A correlation in the repulsive lattice gas on the bilayer honeycomb lattice

The infinite bilayer honeycomb lattice has sites A, B, C and D in each cell (x,y). The bonds are A–B, A–C, A–C(−1,0), A–C(0,−1), B–D, B–D(−1,0), B–D(0,−1), C–D and their translates, where a bare letter means cell 0. Each site holds n = 0 or 1 particles. The Boltzmann weight has a factor (2/5)^(nᵢnⱼ) for each bond and (1/2)^nᵢ for each site. Bound ⟨nᵢnⱼ⟩ on sites A and C, averaged over the lattice's symmetries, in any periodic Gibbs state.

Bounds are rounded outwards (lower ones down, upper ones up), and the gaps between them come from the printed numbers.

Averaging over lattice symmetries keeps a state Gibbs. In a Gibbs state any finite set of free sites has Boltzmann probabilities given its boundary (the Dobrushin–Lanford–Ruelle equations), but the boundary's distribution is unknown. So any quantity's average lies between its least and greatest conditional mean, and terms that average to zero by symmetry may be added to it first. The tables give these conditional means, with one boundary state for each distinct row of means, and in each ⟨X⟩ is the wanted average.

Let site 0 = A be free, with the boundary 1 = B, 2 = C, 3 = C(−1,0), 4 = C(0,−1). Take X = (n₀n₂ + n₀n₃ + n₀n₄)/3, Y = n₀, V = (n₂ + n₃ + n₄)/3 and W = n₁. By symmetry ⟨Y⟩ = ⟨V⟩ and ⟨W⟩ = ⟨V⟩.
boundary | odds 0:1 | X | Y | V | W | X + (1/103)(Y − V) + (1/54)(W − V) | X + (1/10)(Y − V) + (1/60)(W − V)
0000 | 2:1 | 0 | 1/3 | 0 | 0 | 0.0032 | 1/30
0001 | 5:1 | 1/18 | 1/6 | 1/3 | 0 | 0.048 | 1/30
0011 | 25:2 | 4/81 | 2/27 | 2/3 | 0 | 0.031 | −0.021
0111 | 125:4 | 4/129 | 4/129 | 1 | 0 | 0.0031 | −0.083
1000 | 5:1 | 0 | 1/6 | 0 | 1 | 0.020 | 1/30
1001 | 25:2 | 2/81 | 2/27 | 1/3 | 1 | 0.035 | 0.010
1011 | 125:4 | 8/387 | 4/129 | 2/3 | 1 | 0.021 | −0.037
1111 | 625:8 | 8/633 | 8/633 | 1 | 1 | 199/65199 | −0.086
X + (1/103)(Y − V) + (1/54)(W − V) is least at 1111, so ⟨X⟩ ≥ 199/65199. X + (1/10)(Y − V) + (1/60)(W − V) is greatest at 0000, 0001 and 1000, so ⟨X⟩ ≤ 1/30.

Let sites 0 = C(−1,0) and 1 = A be free, with the boundary 2 = A(−1,0), 3 = A(−1,1), 4 = D(−1,0), 5 = B, 6 = C, 7 = C(0,−1). Take X = n₀n₁, Y = (n₀ + n₁)/2, V = (n₂ + n₃ + n₄ + n₅ + n₆ + n₇)/6 and W = (n₀n₂ + n₀n₃ + n₁n₆ + n₁n₇)/4. By symmetry ⟨Y⟩ = ⟨V⟩ and ⟨X⟩ = ⟨W⟩.
boundary | odds 00:01:10:11 | X | Y | V | W | X − (1/15)(Y − V) | X − (1/51)(Y − V) − (13/54)(X − W)
000000 | 10:5:5:1 | 1/21 | 2/7 | 0 | 0 | 0.029 | 589/19278
000001 | 50:10:25:2 | 2/87 | 13/58 | 1/6 | 1/29 | 5/261 | 0.025
000011 | 250:20:125:4 | 4/399 | 51/266 | 1/3 | 4/133 | 0.0195 | 0.018
000100 | 50:10:25:2 | 2/87 | 13/58 | 1/6 | 0 | 5/261 | 0.016
000101 | 250:20:125:4 | 4/399 | 51/266 | 1/3 | 2/133 | 0.0195 | 0.014
000111 | 1250:40:625:8 | 8/1923 | 0.177 | 1/2 | 8/641 | 0.026 | 0.012
001001 | 125:25:25:2 | 2/177 | 9/59 | 1/3 | 9/236 | 0.023 | 0.021
001011 | 625:50:125:4 | 1/201 | 61/536 | 1/2 | 9/268 | 0.031 | 0.019
001100 | 125:25:25:2 | 2/177 | 9/59 | 1/3 | 0 | 0.023 | 0.012
001101 | 625:50:125:4 | 1/201 | 61/536 | 1/2 | 9/536 | 0.031 | 0.015
001111 | 3125:100:625:8 | 4/1929 | 0.096 | 2/3 | 9/643 | 0.040 | 0.016
010001 | 125:25:25:2 | 2/177 | 9/59 | 1/3 | 9/118 | 0.023 | 0.030
010011 | 625:50:125:4 | 1/201 | 61/536 | 1/2 | 79/1072 | 0.031 | 0.029
010101 | 625:50:125:4 | 1/201 | 61/536 | 1/2 | 61/1072 | 0.031 | 0.025
010111 | 3125:100:625:8 | 4/1929 | 0.096 | 2/3 | 0.055 | 0.040 | 0.026
011011 | 3125:250:250:8 | 8/3633 | 86/1211 | 2/3 | 0.053 | 0.042 | 0.026
011101 | 3125:250:250:8 | 8/3633 | 86/1211 | 2/3 | 43/1211 | 0.042 | 0.022
011111 | 15625:500:1250:16 | 0.001 | 27/527 | 5/6 | 0.033 | 0.053 | 0.024
110011 | 3125:250:250:8 | 8/3633 | 86/1211 | 2/3 | 86/1211 | 0.042 | 0.030
110111 | 15625:500:1250:16 | 0.001 | 27/527 | 5/6 | 27/527 | 0.053 | 0.028
111111 | 78125:2500:2500:32 | 0.0004 | 0.030 | 1 | 0.030 | 0.065 | 0.027
X − (1/15)(Y − V) is least at 000001 and 000100, so ⟨X⟩ ≥ 5/261. X − (1/51)(Y − V) − (13/54)(X − W) is greatest at 000000, so ⟨X⟩ ≤ 589/19278.

Using every such identity gives a linear program for the boundary states' probabilities. Each row below adds one set of free sites, which replaces any that it contains. Gaps are relative to |⟨nᵢnⱼ⟩|, which is 0.0234 at the last row's midpoint.
region added | unknowns | ⟨nᵢnⱼ⟩ ≥ | ⟨nᵢnⱼ⟩ ≤ | gap | time
each single site | 8 | 0.003 | 0.034 | 132% | <0.01 s
C(−1,0), A | 24 | 0.0206 | 0.0273 | 29% | <0.01 s
A, B | 37 | 0.0208 | 0.0273 | 28% | 0.02 s
C(−1,0), A, B | 72 | 0.0217 | 0.0264 | 20% | 0.02 s
C(0,−1), A(1,−1), A | 216 | 0.0220 | 0.0242 | 9.4% | 0.1 s
C(−1,0), D(−1,0), A, B | 190 | 0.0220 | 0.0242 | 9.4% | 0.08 s
A, C, D, A(1,0), A(0,1) | 150 | 0.0220 | 0.0240 | 8.5% | 0.09 s
C(0,−1), D(0,−1), A(1,−1), B(1,−1), A, B | 392 | 0.0227 | 0.0238 | 4.7% | 0.7 s
A, B, C, D, A(1,0), A(0,1), B(0,1) | 1,056 | 0.02273 | 0.02374 | 4.3% | 13 s
C(0,−1), D(0,−1), A(1,−1), A, B, C, D, A(1,0) | 2,144 | 0.02312 | 0.02367 | 2.4% | 140 s

In row 6, the range is [0.0020, 0.0356] from one region and its own symmetries alone, [0.0205, 0.0302] with identities between single sites and [0.0220, 0.0244] with those between pairs. The largest shifts, in total variation, that each neighbour alone can cause in a site's distribution sum to as much as 4×1/6 ≈ 0.667, so Dobrushin's criterion proves the Gibbs state unique. With the weight (2/5)^(nᵢnⱼ) changed to w^(nᵢnⱼ), row 6 gives [0.0064, 0.0086] at w = 1/6, [0.0111, 0.0136] at w = 1/4, [0.0421, 0.0432] at w = 3/5 and [0.0623, 0.0627] at w = 3/4.